Local energies for hard-core bosons on a graph of eight sites and 13 bonds

The bonds ⟨ij⟩ are 1–2, 1–3, 1–4, 2–3, 2–5, 3–4, 4–5, 4–6, 5–7, 5–8, 6–7, 6–8, 7–8. N bosons, at most one to a site, have H = Σ [V nᵢnⱼ − t(bᵢ†bⱼ + bⱼ†bᵢ)]. Enclose the lowest eigenvalue E₀ for
  (a) N = 2; t = 3; V = 4
  (b) N = 2; t = 1; V = 8
  (c) N = 2; t = 2; V = −1

Bounds are rounded outwards (lower ones down, upper ones up). Percentages come from the rounded numbers as printed.

(a) No off-diagonal element is positive, so by Perron–Frobenius some ground state is nonnegative and has every symmetry. Up to the site permutations (1 7 3 8)(2 6)(4 5) and (1 3), the amplitudes (with their weights) are ψ₁ on 11000000 (4), ψ₂ on 10100000 (2), ψ₃ on 10010000 (4), ψ₄ on 10001000 (4), ψ₅ on 10000100 (4), ψ₆ on 10000010 (4), ψ₇ on 01010000 (2), ψ₈ on 01001000 (2), ψ₉ on 01000100 (1), ψ₁₀ on 00011000 (1). The weight w counts the configurations that share an amplitude. H is symmetric for the squared norm Σ wψ², and ⟨H⟩ = Σ wψ(Hψ)/Σ wψ². On the amplitudes, H acts as
  (Hψ)₁ = ψ₁ − 3ψ₂ − 3ψ₄ − 3ψ₇
  (Hψ)₂ = −6ψ₁ + 4ψ₂ − 6ψ₃
  (Hψ)₃ = −3ψ₂ + ψ₃ − 3ψ₄ − 3ψ₅ − 3ψ₇
  (Hψ)₄ = −3ψ₁ − 3ψ₃ − 3ψ₄ − 6ψ₆ − 3ψ₈ − 3ψ₁₀
  (Hψ)₅ = −3ψ₃ − 3ψ₅ − 6ψ₆ − 3ψ₈ − 3ψ₉
  (Hψ)₆ = −6ψ₄ − 6ψ₅ − 6ψ₆
  (Hψ)₇ = −6ψ₁ − 6ψ₃ − 3ψ₈ − 3ψ₉ − 3ψ₁₀
  (Hψ)₈ = −6ψ₄ − 6ψ₅ − 3ψ₇ + 4ψ₈
  (Hψ)₉ = −12ψ₅ − 6ψ₇
  (Hψ)₁₀ = −12ψ₄ − 6ψ₇ + 4ψ₁₀
The row sums are −8, −8, −11, −21, −18, −18, −21, −11, −18, −14, so E₀ ≥ −21 (Gershgorin).

For any positive ψ, the lowest level is a weighted average of the entry-by-entry ratios Hψ/ψ, as the overlap of ψ with that nonnegative ground state shows. So the least ratio is a lower bound (Barta), while ⟨H⟩ is an upper bound. ψ = (2, 2, 3, 4, 4, 4, 4, 3, 4, 4) gives Hψ = (−28, −22, −39, −72, −66, −72, −63, −48, −72, −56), with ratios −14, −11, −13, −18, −16.5, −18, −15.75, −16, −18, −14. The least gives E₀ ≥ −18, and ⟨H⟩ = (−224 − 88 − 468 − 1152 − 1056 − 1152 − 504 − 288 − 288 − 224)/(16 + 8 + 36 + 64 + 64 + 64 + 32 + 18 + 16 + 16) = −2722/167 ≤ −16.2994.

ψ = (6, 5, 9, 17, 17, 19, 13, 12, 17, 14) gives Hψ = (−99, −70, −147, −288, −279, −318, −219, −195, −282, −226), with ratios of about −16.5, −14, −16.33, −16.94, −16.41, −16.74, −16.85, −16.25, −16.59, −16.14. The least gives E₀ ≥ −288/17 ≥ −16.9412, and ⟨H⟩ = (−2376 − 700 − 5292 − 19584 − 18972 − 24168 − 5694 − 4680 − 4794 − 3164)/(144 + 50 + 324 + 1156 + 1156 + 1444 + 338 + 288 + 289 + 196) ≤ −16.6061.

Hence −16.9412 ≤ E₀ ≤ −16.6061, a gap of 2.0% of the trial energy's depth below the best unsymmetrized configuration (at 0). Numerically (uncertified) E₀ ≈ −16.6135, so the lower bound has 98% of the slack.

(b) Now
  (Hψ)₁ = 7ψ₁ − ψ₂ − ψ₄ − ψ₇
  (Hψ)₂ = −2ψ₁ + 8ψ₂ − 2ψ₃
  (Hψ)₃ = −ψ₂ + 7ψ₃ − ψ₄ − ψ₅ − ψ₇
  (Hψ)₄ = −ψ₁ − ψ₃ − ψ₄ − 2ψ₆ − ψ₈ − ψ₁₀
  (Hψ)₅ = −ψ₃ − ψ₅ − 2ψ₆ − ψ₈ − ψ₉
  (Hψ)₆ = −2ψ₄ − 2ψ₅ − 2ψ₆
  (Hψ)₇ = −2ψ₁ − 2ψ₃ − ψ₈ − ψ₉ − ψ₁₀
  (Hψ)₈ = −2ψ₄ − 2ψ₅ − ψ₇ + 8ψ₈
  (Hψ)₉ = −4ψ₅ − 2ψ₇
  (Hψ)₁₀ = −4ψ₄ − 2ψ₇ + 8ψ₁₀
The row sums are 4, 4, 3, −7, −6, −6, −7, 3, −6, 2, so E₀ ≥ −7.

ψ = (1, 1, 2, 5, 5, 6, 3, 2, 5, 2) gives Hψ = (−2, 2, 0, −24, −26, −32, −15, −7, −26, −10), with ratios of about −2, 2, 0, −4.8, −5.2, −5.33, −5, −3.5, −5.2, −5. The least gives E₀ ≥ −16/3 ≥ −5.3334, and ⟨H⟩ = (−8 + 4 − 480 − 520 − 768 − 90 − 28 − 130 − 20)/(4 + 2 + 16 + 100 + 100 + 144 + 18 + 8 + 25 + 4) = −2040/421 ≤ −4.8456.

ψ = (2, 1, 3, 12, 14, 17, 7, 5, 14, 5) gives Hψ = (−6, −2, −13, −61, −70, −86, −34, −19, −70, −22), with ratios of about −3, −2, −4.33, −5.08, −5, −5.06, −4.86, −3.8, −5, −4.4. The least gives E₀ ≥ −61/12 ≥ −5.0834, and ⟨H⟩ = (−48 − 4 − 156 − 2928 − 3920 − 5848 − 476 − 190 − 980 − 110)/(16 + 2 + 36 + 576 + 784 + 1156 + 98 + 50 + 196 + 25) ≤ −4.9880.

Hence −5.0834 ≤ E₀ ≤ −4.9880, a gap of 1.9% of the trial energy's depth below the best unsymmetrized configuration (at 0). Numerically E₀ ≈ −4.9952, so the lower bound has 92% of the slack.

(c) Now
  (Hψ)₁ = −3ψ₁ − 2ψ₂ − 2ψ₄ − 2ψ₇
  (Hψ)₂ = −4ψ₁ − ψ₂ − 4ψ₃
  (Hψ)₃ = −2ψ₂ − 3ψ₃ − 2ψ₄ − 2ψ₅ − 2ψ₇
  (Hψ)₄ = −2ψ₁ − 2ψ₃ − 2ψ₄ − 4ψ₆ − 2ψ₈ − 2ψ₁₀
  (Hψ)₅ = −2ψ₃ − 2ψ₅ − 4ψ₆ − 2ψ₈ − 2ψ₉
  (Hψ)₆ = −4ψ₄ − 4ψ₅ − 4ψ₆
  (Hψ)₇ = −4ψ₁ − 4ψ₃ − 2ψ₈ − 2ψ₉ − 2ψ₁₀
  (Hψ)₈ = −4ψ₄ − 4ψ₅ − 2ψ₇ − ψ₈
  (Hψ)₉ = −8ψ₅ − 4ψ₇
  (Hψ)₁₀ = −8ψ₄ − 4ψ₇ − ψ₁₀
The row sums are −9, −9, −11, −14, −12, −12, −14, −11, −12, −13, so E₀ ≥ −14.

ψ = (3, 3, 4, 6, 5, 6, 5, 5, 5, 6) gives Hψ = (−37, −31, −50, −72, −62, −68, −60, −59, −60, −74), with ratios of about −12.33, −10.33, −12.5, −12, −12.4, −11.33, −12, −11.8, −12, −12.33. The least gives E₀ ≥ −25/2 = −12.5, and ⟨H⟩ = (−444 − 186 − 800 − 1728 − 1240 − 1632 − 600 − 590 − 300 − 444)/(36 + 18 + 64 + 144 + 100 + 144 + 50 + 50 + 25 + 36) = −7964/667 ≤ −11.9400.

ψ = (10, 9, 14, 19, 17, 18, 17, 16, 17, 20) gives Hψ = (−120, −105, −166, −230, −200, −216, −202, −194, −204, −240), with ratios of about −12, −11.67, −11.86, −12.11, −11.76, −12, −11.88, −12.125, −12, −12. The least gives E₀ ≥ −97/8 = −12.125, and ⟨H⟩ = (−4800 − 1890 − 9296 − 17480 − 13600 − 15552 − 6868 − 6208 − 3468 − 4800)/(400 + 162 + 784 + 1444 + 1156 + 1296 + 578 + 512 + 289 + 400) ≤ −11.9586.

Hence −12.125 ≤ E₀ ≤ −11.9586, a gap of 1.5% of the trial energy's depth below the best unsymmetrized configuration (at −1). Numerically E₀ ≈ −11.9607, so the lower bound has 99% of the slack.